7 repelling beads joined by 11 springs

Classical beads a to g move in a plane. Each of the springs ab, ae, af, ag, bc, cd, cg, de, df, dg, fg has the energy r²/2, and each of the 21 pairs of beads adds −ln r, r being their distance. Springs can cross. Enclose the lowest energy E₀.

Bounds are rounded outwards (lower ones down, upper ones up), the best c down, and energies in other dimensions up. Unless stated otherwise, gaps come from the printed bounds.

For any w > 0, −ln r ≥ m(w) − wr²/2 with m = (1 + ln w)/2, and equality at w = 1/r². Giving each pair a weight w leaves Σ m(w) plus a quadratic form in the positions, with the matrix Ω = L − L(w), where L is the springs' graph Laplacian and L(w) that of the weights. So Ω ⪰ 0 proves E₀ ≥ Σ m(w).

Equal weights. The degrees are 4, 2, 3, 4, 2, 3, 4, and det(λ − L) = λ(λ² − 6λ + 7)(λ⁴ − 16λ³ + 91λ² − 216λ + 181). Its lowest nonzero root, 1.5858, must cover the eigenvalue 7w of L(w), so w = 0.2265 (rounded down) and E₀ ≥ −5.10.

Paths. There are 11, 10 pairs at graph distances D = 1, 2. Try w = c/D². By Cauchy–Schwarz a pair's r² is at most D times the sum of r² along a shortest path, so it loads each spring there by c/D, shared equally among such paths. The eight heaviest loads, divided by c, are
ab: 1 + 3/2 = 2.5
cd: 1 + (5/2)/2 = 2.25
ae de: 1 + (7/3)/2 = 2.1667
bc: 1 + 2/2 = 2
af ag: 1 + (11/6)/2 = 1.9167
cg: 1 + (3/2)/2 = 1.75
df: 1 + (4/3)/2 = 1.6667
dg: 1 + (5/6)/2 = 1.4167
Loads up to 1 keep Ω ⪰ 0, so c ≈ 0.4000. The unrounded c gives m ≈ 0.0419, −0.6513 and E₀ ≥ −6.06. Testing Ω directly allows c = 0.5395, for −2.92.

Free weights. E is convex in the Gram matrix of the beads, so its minimum in 6 dimensions is easy to find, and its unrounded distances give the best w, here rounded down.
pairs | D | r | w | m | r in 2D
ab | 1 | 1.700 | 0.345 | −0.0321 | 1.68
ae | 1 | 1.537 | 0.423 | 0.0698 | 1.42
af | 1 | 1.384 | 0.521 | 0.1740 | 1.79
ag | 1 | 1.306 | 0.586 | 0.2328 | 1.33
bc | 1 | 1.400 | 0.51 | 0.1633 | 1.27
cd | 1 | 1.607 | 0.387 | 0.0253 | 1.83
cg | 1 | 1.234 | 0.656 | 0.2892 | 1.12
de | 1 | 1.492 | 0.449 | 0.0996 | 1.46
df | 1 | 1.267 | 0.622 | 0.2626 | 0.86
dg | 1 | 1.049 | 0.908 | 0.4517 | 1.01
fg | 1 | 1.063 | 0.885 | 0.4389 | 1.04
ac | 2 | 1.789 | 0.312 | −0.0824 | 1.44
ad | 2 | 1.466 | 0.465 | 0.1171 | 0.99
bd | 2 | 2.492 | 0.161 | −0.4132 | 2.55
be | 2 | 2.878 | 0.12 | −0.5601 | 2.95
bf | 2 | 2.800 | 0.127 | −0.5318 | 3.15
bg | 2 | 2.052 | 0.237 | −0.2198 | 2.23
ce | 2 | 2.651 | 0.142 | −0.4760 | 2.84
cf | 2 | 2.248 | 0.197 | −0.3123 | 2.15
ef | 2 | 1.945 | 0.264 | −0.1659 | 2.19
eg | 2 | 2.228 | 0.201 | −0.3022 | 2.39
Ω has the diagonal 1.348, 0.5, 0.796, 1.008, 0.401, 0.384, 0.527, and exact elimination finds only the positive pivots 1.35, 0.182, 0.09, 0.02, 0.002, 0.01. So E₀ ≥ −0.78. Weights of 14 digits (<0.01 s) give −0.76, and with the best of 150 descents in 2D,
−0.76 ≤ E₀ ≤ −0.25.

Relative to the spring energy, which the virial theorem fixes at 10.5, the gap is 46% with equal weights, 55% with paths, 25% with the best c and 4.9% with free weights. The relaxed optimum spans 3 dimensions (numerically), with Σx² = 6.14, 2.89, 1.50 along its principal axes. The trial has Σx² = 7.04, 4.00. Of the gap, from unrounded values, 8.5% is the quadratic form Ω, and the tangents lose 91.5%, led by the rows of df (24.1%), ad (23.9%) and af (15.9%). The best energies found in 1D (2.42) and in 3D (−0.75) obey the same bound.